Classical Heisenberg spins on the bcc lattice, with J₁ and J₃

The infinite bcc lattice consists of the integer points (x, y, z) with all three coordinates even or all odd, with metric R² = x² + y² + z². Each site has a classical unit vector S in three dimensions, and H = Σ J Sᵢ·Sⱼ, counting each pair once, with couplings labelled by symmetry class.

class | R² | example | pairs per site
1 | 3 | (0,0,0) to (1,1,1) | 4
3 | 8 | (0,0,0) to (2,2,0) | 6

Bound the ground-state energy per site, E₀, for (J₁, J₃) = (3, 1), (−3, 1), (2, 1) and (5, 1).

Upper bounds given as decimals are rounded up. Gaps come from the printed bounds.

The Luttinger–Tisza method relaxes |S| = 1 on every site to ⟨|S|²⟩ = 1 on average. The energy is then a quadratic form in Fourier modes, so E₀ ≥ min λ(k), where λ is Λ = ½ Σ J e^(ik·r), summed over the separations r. Here k·r = ux + vy + wz.
Λ = 4J₁ cos u cos v cos w + 2J₃(cos 2u cos 2v + cos 2u cos 2w + cos 2v cos 2w)

Symmetric points of the zone give:
k₁ = (0°, 0°, 0°): 4J₁ + 6J₃
k₂ = (180°, 0°, 0°): 6J₃ − 4J₁
k₃ = (90°, 90°, 0°): −2J₃
k₄ = (90°, 90°, 90°): 6J₃

For (3, 1), in terms of each class's mean C = ⟨Sᵢ·Sⱼ⟩, the energy per site is E = 12C₁ + 6C₃ ≥ −18. A squared sum of the spins a, b, c, … of a cluster is never negative, and averaging it over the cluster's symmetry images constrains these means. Brackets give the classes of its pairs.
On the centred tetrahedron a (0,0,0), b (2,2,0), c (1,1,1), d (2,0,2), e (0,2,2) [ac, bc, cd, ce in class 1; ab, ad, ae, bd, be, de in 3], L₁ = ⟨|a + b + 3c + d + e|²⟩ = 13 + 24C₁ + 12C₃ ≥ 0. So E + 13/2 = (1/2)L₁ ≥ 0.
In floating point, λ = 18, −6, −2, 6 at the symmetric points. A numerical search suggests the line k = (q, 180° − q, 0). Along it, with t = cos 2q, λ = 2t² − 2t − 6, which is least at t = 1/2, where it is −13/2. The least found is −13/2, at k = (150°, 30°, 0°).
Coplanar spins at azimuth k·r on the site at r, with k = (180°, 41.4°, 0°), all at polar angle 90° (as whenever none is given), have C = (−0.75011, 0.41689) and E ≤ −6.4999. So −13/2 ≤ E₀ ≤ −6.4999. Relative to the size of the upper bound, the gaps were 177% (bonds) and 0.0015% (squares, at the level of rounding). The lower bound used only ⟨|S|²⟩ = 1, so it holds for every mode. The uniform mode has eigenvalue 18, so at magnetization M, E ≥ −13/2 + (49/2)M², and a field h ≥ 49, which adds −hM, saturates the spins.

For (−3, 1), E = −12C₁ + 6C₃ ≥ −18.
On the sites of L₁, L₂ = ⟨|a + b − 3c + d + e|²⟩ = 13 − 24C₁ + 12C₃ ≥ 0. So E + 13/2 = (1/2)L₂ ≥ 0.
Here λ = −6, 18, −2, 6 at the symmetric points. A numerical search suggests the line k = (q, q, 0). Along it, with t = cos 2q, λ = 2t² − 2t − 6, which is least at t = 1/2, where it is −13/2. The least found is −13/2, at k = (30°, 30°, 0°).
Coplanar spins with k = (0°, 41.4°, 0°) have C = (0.75011, 0.41689) and E ≤ −6.4999. So −13/2 ≤ E₀ ≤ −6.4999. The gaps were 177% (bonds) and 0.0015% (squares, at the level of rounding).

For (2, 1), E = 8C₁ + 6C₃ ≥ −14.
On the sites of L₁, ⟨|a + b + 2c + d + e|²⟩ = 8 + 16C₁ + 12C₃, so L₃ = 2 + 4C₁ + 3C₃ ≥ 0. So E + 4 = 2L₃ ≥ 0.
Here λ = 14, −2, −2, 6 at the symmetric points. A numerical search suggests the line k = (q, 0, 0). Along it, with t = cos q, λ = 8t² + 8t − 2, which is least at t = −1/2, where it is −4. The least found is −4, at k = (120°, 0°, 0°).
Coplanar spins with k = (120°, 0°, 0°) have C = (−1/2, 0) and E = −4. So E₀ = −4. The gaps were 250% (bonds) and 0 (squares).

For (5, 1), E = 20C₁ + 6C₃ ≥ −26.
On the tetrahedron a (2,0,0), b (0,2,0), c (1,1,1), d (0,0,2) [ac, bc, cd in 1; ab, ad, bd in 3], ⟨|a + b + 3c + d|²⟩ = 12 + 18C₁ + 6C₃, so L₄ = 2 + 3C₁ + C₃ ≥ 0. So E + 14 = 6L₄ + 2(1 + C₁) ≥ 0.
Here λ = 26, −14, −2, 6 at the symmetric points. The least found is −14, at k₂.
Collinear spins with k = (180°, 0°, 0°) have C = (−1, 1) and E = −14. So E₀ = −14. The gaps were 86% (bonds) and 0 (squares).